Bounds on the spread of a 1b₂ hole in H₂BF

H₂BF is planar (yz), with B–F in that order along the twofold axis z. It has B–H = 1.21 Å, B–F = 1.32 Å and ∠HBF = 118°. Ĥ is the Coulomb Hamiltonian of 10 electrons (6 more are frozen) in 9 orbitals: 4a₁² 1b₂² 1b₁² 5a₁² 2b₂² of Hartree–Fock (RHF) in cc-pVDZ, and the 4 virtual combinations closest to the STO-3G space. Its rounded integrals define a finite-basis problem, not the continuum one. Energies are in eV, with totals counted from E(RHF) = −125.325 Eh. The Fock levels are 4a₁ −21.57 (72% on F), 1b₂ −19.12 (80% on F), 1b₁ −18.28 (91% on F), 5a₁ −16.98 (43% on H), 2b₂ −13.13 (53% on H), 2b₁ 5.94 (92% on B), 6a₁ 15.61 (54% on B), 7a₁ 17.26 (71% on B) and 3b₂ 19.22 (54% on B). Percentages are uncertified weights of orbitals on sets of like atoms and, below, of vectors in excitations i → a of the RHF determinant (only the largest are listed).

ψ is the lowest of 1408 ¹A₁ states (in C₂v). An electron is suddenly removed from 1b₂. Bound the probability F(t) that the ion is left less than t above ψ, from k Lanczos steps on the normalized hole state. Their diagonal and off-diagonal elements a_k and b_k are fixed by its first 2k energy moments (ψ comes from an untimed, verified diagonalization). Bounds are rounded outwards. Widths are taken from the printed bounds; other table entries, intermediate steps and diagnostics use unrounded values.

The 1b₂ spin orbital has occupation 0.9978, and its hole spreads over 2252 ²B₂ states with mean a₁ = 19.694, against Koopmans' 19.12. The variance, b₁² = 7.303², is 25% 1b₂ 1b₁ → 2b₁, 16% 1b₂ 2b₂ → 3b₂ and 10% 1b₂ 5a₁ → 6a₁. By Cantelli, F(12) ≤ 7.303²/(7.303² + 7.694²) < 0.475 and F(36) ≥ 16.306²/(7.303² + 16.306²) ≈ 0.832.

With a₂ = 46.063 and b₂ = 14.734, the orthonormal polynomials at t = 24 are p₁ = 4.306/7.303 = 0.5896 and p₂ = (−22.063×0.5896 − 7.303)/14.734 = −1.3785. So a line at 24 can hold at most 1/(1 + 0.5896² + 1.3785²) < 0.309. It does so when the Lanczos matrix is extended to 3×3 with the diagonal element 24 − 14.734×0.5896/(−1.3785) ≈ 30.3, which gives the rounded weights 0.6625 at 16.1, 0.3079 at 24 and 0.0296 at 56. By the Chebyshev–Markov–Stieltjes inequalities, its weight below t, without and with that line, encloses the true one: F(24) is in [0.662, 0.971]. No gap is needed.

The chain goes on with (a, b) = (73.0, 24.7), (86.6, 40.7), …, and 32 steps take 83 ms. The table bounds F(t), and its last row the most that any cell of a fine partition of the energy axis can hold:
t | k = 1 | k = 2 | k = 4 | k = 8 | k = 16 | k = 32
12 | [0, 0.475] | [0, 0.171] | [0, 0.016] | [0, 0.004] | [0, 0.003] | [0, 0.001]
16 | [0, 0.797] | [0, 0.649] | [0, 0.243] | [0, 0.110] | [0.002, 0.026] | [0.003, 0.005]
18 | [0, 0.950] | [0, 0.947] | [0.140, 0.919] | [0.340, 0.910] | [0.728, 0.903] | [0.898, 0.899]
20 | [0.001, 1] | [0.209, 0.965] | [0.735, 0.922] | [0.815, 0.913] | [0.888, 0.904] | [0.898, 0.899]
22 | [0.090, 1] | [0.496, 0.968] | [0.836, 0.924] | [0.866, 0.916] | [0.895, 0.906] | [0.898, 0.899]
24 | [0.257, 1] | [0.662, 0.971] | [0.867, 0.927] | [0.882, 0.919] | [0.897, 0.909] | [0.898, 0.905]
28 | [0.563, 1] | [0.805, 0.977] | [0.888, 0.935] | [0.895, 0.926] | [0.901, 0.917] | [0.908, 0.911]
36 | [0.832, 1] | [0.889, 0.990] | [0.901, 0.975] | [0.905, 0.966] | [0.910, 0.953] | [0.915, 0.940]
any one line | ≤ 1 | ≤ 0.96 | ≤ 0.92 | ≤ 0.91 | ≤ 0.90 | ≤ 0.90

Diagonalization (uncertified) finds the main lines 0.89 at 17.47 (89% 1b₂ hole), 0.012 at 37.00 (51% 1b₂ 1b₁ → 2b₁), 0.019 at 38.99 (64% 1b₂ 1b₁ → 2b₁) and 0.012 at 47.16 (39% 4a₁ 1b₂ → 7a₁). By k = 32, at least 10% of the 1b₂ hole is provably outside its strongest line.

For each hole, the same bounds on F at a window's two ends bound the weight in it:
hole | occupation | a₁ | b₁ | k | heaviest Ritz line | window | weight in it
4a₁ | 0.994 | 22.21 | 6.70 | 32 | 0.900 at 20.24 | 18 to 22 | [0.900, 0.901]
1b₂ | 0.998 | 19.69 | 7.30 | 32 | 0.895 at 17.47 | 15 to 19 | [0.894, 0.896]
1b₁ | 0.994 | 18.90 | 7.33 | 32 | 0.924 at 16.89 | 15 to 19 | [0.923, 0.925]
5a₁ | 0.990 | 17.29 | 4.83 | 32 | 0.950 at 16.29 | 14 to 18 | [0.949, 0.950]
2b₂ | 0.991 | 13.42 | 4.88 | 32 | 0.964 at 12.56 | 11 to 15 | [0.963, 0.964]